BH₃⁷⁺ as a trapezoid, lowest π state: a lower bound from the local energy of a combination of Slater functions

An electron moves around these fixed nuclei, with positions (x, y, z) in bohr:
  1: charge 5 at (−0.02, 0.02, 0)
  2: charge 1 at (−0.02, −1.58, 0)
  3: charge 1 at (1.37, 0.82, 0)
  4: charge 1 at (1.37, −2.38, 0)
E is the lowest level that is odd in z. In atomic units, without the constant repulsion between the nuclei, H = −∇²/2 + V, where V is the sum over the nuclei of −(charge)/(distance from the nucleus). The lowest such state is χ = z times a positive function, as it has no nodes beyond those that its symmetry forces. Since ∇²χ = 0, ∇²(χf) = χΔf, where Δf = ∇²f + 2∇χ·∇f/χ.
A variational calculation with many Gaussians gives E ≈ −4.6309 (computed). The task is to prove a lower bound without a basis set.

Terms that are alike share a coefficient, and are written as sums:
  Σ is over all the nuclei
  Σ_A is over nucleus 1
  Σ_B is over nucleus 2
  Σ_C is over nucleus 3
  Σ_D is over nucleus 4
  Σ_K is over the pair (1, 2), 1.6 apart
  Σ_L is over the pair (1, 3), 1.6 apart
  Σ_M is over the pair (2, 4), 1.6 apart
Inside a sum, a is the electron's distance from the first nucleus and b from the second. So |∇a| = 1 and Δa = 4/a, and c = ∇a·∇b is the cosine of the angle between the directions to the two nuclei. Also r² = x² + y² + z².

For a positive function P, which may have cusps but no kink across a surface, the local energy of φ = χP is
  W = Hφ/φ = V − ΔP/(2P).
For any state ψ of this symmetry, integration by parts gives ⟨ψ|H − W|ψ⟩ = ∫|∇ψ − ψ∇φ/φ|²/2 ≥ 0, so E ≥ inf W (Barta's inequality). If P is a linear combination of fixed functions, W ≥ a given bound is one linear constraint on the coefficients for each point, so the best bound comes from linear programs, and needs no integrals. Only a few constraints are active. Adding a multiple of f to P changes W at the rate ((V − W)f − Δf/2)/P. The sum of these rates, weighted by the active constraints' Lagrange multipliers, is the rate at which the best bound starts to change, so it gives the coefficient's sign. The exception is an f that outgrows P far away, as a negative coefficient would then make P negative. Limits are for ε → 0⁺. Where W diverges, the constraint is that its leading coefficient is not negative, and the rates are those of that coefficient. The rates use the printed coefficients. Multipliers and optimized values are only computed. The multipliers add up to 1, apart from those where W diverges, and negligible ones are left out. “Proved” means that P > 0 and W ≥ the bound were verified for all configurations by interval arithmetic on boxes, with 1/r as a coordinate far away, and with each pole bounded through its coefficient. Proved bounds are rounded down, and the gaps and their percentages come from the bounds and E as printed.

Far away, W tends to −k²/2 if P falls off as exp(−kr), so the bound can only approach E if k ≤ √(−2E) ≈ 3.04. Start with equal orbitals on all the nuclei, P = Σ(exp(−2.7a)). At a nucleus, W has a pole with coefficient 5.4/P minus the charge. For one nucleus of each kind:
  nucleus 1: P ≈ 1.027, coefficient 0.258
  nucleus 2: P ≈ 1.027, coefficient 4.258
  nucleus 3: P ≈ 1.014, coefficient 4.325
  nucleus 4: P ≈ 1.014, coefficient 4.325
No pole is negative, and E ≥ −6.04 is proved, which leaves a gap of 1.4 to the computed E. W is lowest at (0.2, −0.6, 0), 0.66 from nucleus 1, which is constraint (1).

Each new term comes from a scan of simple ones, with exponents and constants sized from the variational calculation. Every candidate in turn is added, with all the coefficients roughly optimized, and is set aside if that fails or makes them very large. One of the rest is picked by how close its bound comes to the computed E, with a penalty for a long formula. The other candidates shown are sampled afterwards, favouring those that gain, but leaving out any that beat it or nearly tie. Pairs of the candidates shown are tried too, though some may be skipped. A pair is kept only if it looks clearly better than those tried that include the term picked and have no tiny coefficient. The search also tries dropping a term that it added earlier. These tries are reported only when they are adopted.

Round 1. About 160 candidates are tried for a term βf, including these:
  f = Σ_C(a³ exp(−2.7a)), Δf = Σ_C((18a − 27a² + 7.29a³) exp(−2.7a)). It outgrows P far away, so β ≥ 0.
  f = y exp(−4√(0.5 + r²)), Δf = (16r²y/(0.5 + r²) + 4r²y/((0.5 + r²)√(0.5 + r²)) − 28y/√(0.5 + r²)) exp(−4√(0.5 + r²)).
  f = z² exp(−4√(0.5 + r²)), Δf = (6 + 16r²z²/(0.5 + r²) + 4r²z²/((0.5 + r²)√(0.5 + r²)) − 36z²/√(0.5 + r²)) exp(−4√(0.5 + r²)).
  f = Σ_L((b − a) exp(−2.7b)), Δf = Σ_L((−4/a + 4/b − 10.8(b − a)/b + 5.4(c − 1) + 7.29(b − a)) exp(−2.7b)).
With all the coefficients optimized again:
  f | rate at (1) | best β | bound
  Σ_C(a³ exp(−2.7a)) | −0.45 | no gain (meaning under about 1% of what is left to gain)
  y exp(−4√(0.5 + r²)) | −0.37 | −0.28 | −5.93
  z² exp(−4√(0.5 + r²)) | −0.27 | −1.2 | −5.70
  Σ_L((b − a) exp(−2.7b)) | −0.051 | no gain
Keep z² exp(−4√(0.5 + r²)), so that P = Σ(exp(−2.7a)) + βz² exp(−4√(0.5 + r²)).
With β = −1.2, E ≥ −5.71 is proved, which leaves a gap of 1.1.
At the optimum, the active constraints are:
  (1) (0.36, −0.36, 0.8), 0.96 from nucleus 1: multiplier 0.58
  (2) (0.2, −0.6, 0), 0.66 from nucleus 1: multiplier 0.42

Round 2. About 160 candidates are tried for a term γf, including these:
  f = Σ_B(exp(−2.7a)), Δf = Σ_B((7.29 − 10.8/a) exp(−2.7a)).
  f = Σ_C(exp(−4a)), Δf = Σ_C((16 − 16/a) exp(−4a)).
  f = Σ_M(b² exp(−2.7a)), Δf = Σ_M((10 − 10.8b²/a + 7.29b² − 10.8bc) exp(−2.7a)). It outgrows P far away, so γ ≥ 0.
  f = Σ_K(exp(−2.16a − 0.54b)), Δf = Σ_K((−8.64/a − 2.16/b + 0.2916(17 + 8c)) exp(−2.16a − 0.54b)).
  f = Σ_K(exp(−0.54a − 2.16b)), Δf = Σ_K((−2.16/a − 8.64/b + 0.2916(17 + 8c)) exp(−0.54a − 2.16b)).
With all the coefficients optimized again:
  f | rates at (1), (2) | weighted sum | best γ | bound
  Σ_B(exp(−2.7a)) | −0.22, −0.59 | −0.38 | −0.80 | −5.53
  Σ_C(exp(−4a)) | −0.044, −0.020 | −0.034 | −0.63 | −5.69
  Σ_M(b² exp(−2.7a)) | −0.38, −1.9 | −1.0 | no gain
  Σ_K(exp(−2.16a − 0.54b)) | 0.77, 1.3 | 0.99 | 0.92 | −5.47
  Σ_K(exp(−0.54a − 2.16b)) | 0.027, 0.18 | 0.091 | no gain
Keep Σ_K(exp(−2.16a − 0.54b)), so that P = Σ(exp(−2.7a)) + βz² exp(−4√(0.5 + r²)) + γ Σ_K(exp(−2.16a − 0.54b)).
With γ = 0.9 and β = −1.7, E ≥ −5.48 is proved, which leaves a gap of 0.85.
At the optimum, the active constraints are:
  (1) (0.4, 0.1, 0.9), 1.0 from nucleus 1: multiplier 0.5
  (2) (0.5, 0.3, 0), 0.59 from nucleus 1: multiplier 0.5
  (3) (ε − 0.02, 0.02, 0), on nucleus 1: the coefficient of 1/ε in W, multiplier 0.42

Round 3. About 160 candidates are tried for a term δf, including these:
  f = Σ_C(exp(−2.7a)), Δf = Σ_C((7.29 − 10.8/a) exp(−2.7a)).
  f = Σ_D(a³ exp(−2.7a)), Δf = Σ_D((18a − 27a² + 7.29a³) exp(−2.7a)). It outgrows P far away, so δ ≥ 0.
  f = Σ_L((a + b)² exp(−1.35a − 1.35b)), Δf = Σ_L((8(a + b)/a − 5.4(a + b)²/a + 8(a + b)/b − 5.4(a + b)²/b + 4(1 + c) − 10.8(1 + c)(a + b) + 3.645(1 + c)(a + b)²) exp(−1.35a − 1.35b)). It outgrows P far away, so δ ≥ 0.
  f = Σ_M((a² − b²) exp(−4a)), Δf = Σ_M((−32a + 16b²/a + 16a² − 16b² + 16bc) exp(−4a)).
  f = Σ_K(b exp(−2.7a)), Δf = Σ_K((4/b − 10.8b/a + 7.29b − 5.4c) exp(−2.7a)). It outgrows P far away, so δ ≥ 0.
  f = Σ_K(exp(−2a − 2b)), Δf = Σ_K((−8/a − 8/b + 8 + 8c) exp(−2a − 2b)).
With all the coefficients optimized again:
  f | rates at (1), (2), (3) | weighted sum | best δ | bound
  Σ_C(exp(−2.7a)) | −0.17, −0.57, −0.047 | −0.39 | −0.87 | −5.19
  Σ_D(a³ exp(−2.7a)) | −0.10, −0.15, −0.042 | −0.14 | no gain
  Σ_L((a + b)² exp(−1.35a − 1.35b)) | 1.4, −3.5, −1.0 | −1.5 | no gain
  Σ_M((a² − b²) exp(−4a)) | 0.061, 0.037, 0.030 | 0.062 | 0.24 | −5.45
  Σ_K(b exp(−2.7a)) | 1.1, 1.2, 0.45 | 1.3 | 0.52 | −5.18
  Σ_K(exp(−2a − 2b)) | −0.032, −0.048, −0.029 | −0.052 | −1.2 | −5.41
Keep Σ_K(b exp(−2.7a)), so that P = Σ(exp(−2.7a)) + βz² exp(−4√(0.5 + r²)) + γ Σ_K(exp(−2.16a − 0.54b)) + δ Σ_K(b exp(−2.7a)).
With δ = 0.5, γ = 1.9 and β = −2.5, E ≥ −5.19 is proved, which leaves a gap of 0.56.
At the optimum, the active constraints are:
  (1) (0.42, −0.19, 0.74), 0.89 from nucleus 1: multiplier 0.64
  (2) (0.02, −0.13, 0), 0.16 from nucleus 1: multiplier 0.28
  (3) (0.7, 0.1, 0), 0.72 from nucleus 1: multiplier 0.08

Round 4. So far k = 2.7. Try other values in P = Σ(exp(−ka)) + βz² exp(−4√(0.5 + r²)) + γ Σ_K(exp(−0.8ka − 0.2kb)) + δ Σ_K(b exp(−ka)), optimizing the coefficients for each:
  k = 2.1: −11.47
  k = 2.4: −7.09
  k = 2.6: set aside (meaning that the optimization failed, or made a coefficient far larger)
  k = 2.7: −5.18
  k = 2.8: −5.00
  k = 3: set aside
Keep k = 2.8, so that P = Σ(exp(−2.8a)) + βz² exp(−4√(0.5 + r²)) + γ Σ_K(exp(−2.24a − 0.56b)) + δ Σ_K(b exp(−2.8a)).
With δ = 4, γ = 13 and β = −11, E ≥ −5.01 is proved, which leaves a gap of 0.38.
At the optimum, the active constraints are:
  (1) (0.3, −0.2, 0.9), 0.98 from nucleus 1: multiplier 0.51
  (2) (0.9, 0.2, 0), 0.78 from nucleus 3: multiplier 0.49

Round 5. About 160 candidates are tried for a term ηf, including these:
  f = Σ_L(exp(−1.4a − 1.4b)), Δf = Σ_L((−5.6/a − 5.6/b + 3.92(1 + c)) exp(−1.4a − 1.4b)).
  f = Σ_M(exp(−2.8a − 1.4b)), Δf = Σ_M((−11.2/a − 5.6/b + 1.96(5 + 4c)) exp(−2.8a − 1.4b)).
  f = z² exp(−2.8√(2 + r²))/(2 + r²), Δf = (6/(2 + r²) − 25.2z²/((2 + r²)√(2 + r²)) − 18z²/(2 + r²)² + 7.84r²z²/(2 + r²)² + 14r²z²/((2 + r²)²√(2 + r²)) + 8r²z²/(2 + r²)³) exp(−2.8√(2 + r²)).
  f = Σ_A(a exp(−4a)), Δf = Σ_A((4/a − 24 + 16a) exp(−4a)).
  f = x exp(−2.8√(0.5 + r²))/(0.5 + r²), Δf = (−19.6x/((0.5 + r²)√(0.5 + r²)) − 14x/(0.5 + r²)² + 7.84r²x/(0.5 + r²)² + 14r²x/((0.5 + r²)²√(0.5 + r²)) + 8r²x/(0.5 + r²)³) exp(−2.8√(0.5 + r²)).
With all the coefficients optimized again:
  f | rates at (1), (2) | weighted sum | best η | bound
  Σ_L(exp(−1.4a − 1.4b)) | 0.0014, 0.25 | 0.12 | 0.61 | −4.95
  Σ_M(exp(−2.8a − 1.4b)) | −0.0013, −0.00048 | −0.00090 | no gain
  z² exp(−2.8√(2 + r²))/(2 + r²) | 0.0046, −0.0072 | −0.0012 | −13 | −4.99
  Σ_A(a exp(−4a)) | 0.0098, 0.00047 | 0.0052 | no gain
  x exp(−2.8√(0.5 + r²))/(0.5 + r²) | 0.023, 0.060 | 0.041 | 4.0 | −4.90
Keep x exp(−2.8√(0.5 + r²))/(0.5 + r²), so that P = Σ(exp(−2.8a)) + βz² exp(−4√(0.5 + r²)) + γ Σ_K(exp(−2.24a − 0.56b)) + δ Σ_K(b exp(−2.8a)) + ηx exp(−2.8√(0.5 + r²))/(0.5 + r²).
With η = 4, δ = 4, γ = 17.5 and β = −11, E ≥ −4.91 is proved, which leaves a gap of 0.28.

So far, P = Σ(exp(−2.8a)) − 11z² exp(−4√(0.5 + r²)) + 17.5 Σ_K(exp(−2.24a − 0.56b)) + 4 Σ_K(b exp(−2.8a)) + 4x exp(−2.8√(0.5 + r²))/(0.5 + r²)
gives E ≥ −4.91. The gap is 6.0% of the binding energy, −E.

The search went further. Those steps are left out, as each gained little or was not proved, but they did lead to a better bound. The best one proved is E ≥ −4.88, which leaves a gap of 0.25, and comes from
  P = Σ(exp(−2.8a)) − 4.6z² exp(−4√(0.5 + r²)) + 9 Σ_K(exp(−2.24a − 0.56b)) + 2 Σ_K(b exp(−2.8a)) + 0.9x exp(−2.8√(0.5 + r²))/(0.5 + r²) + 17x exp(−2.8√(2 + r²))/(2 + r²).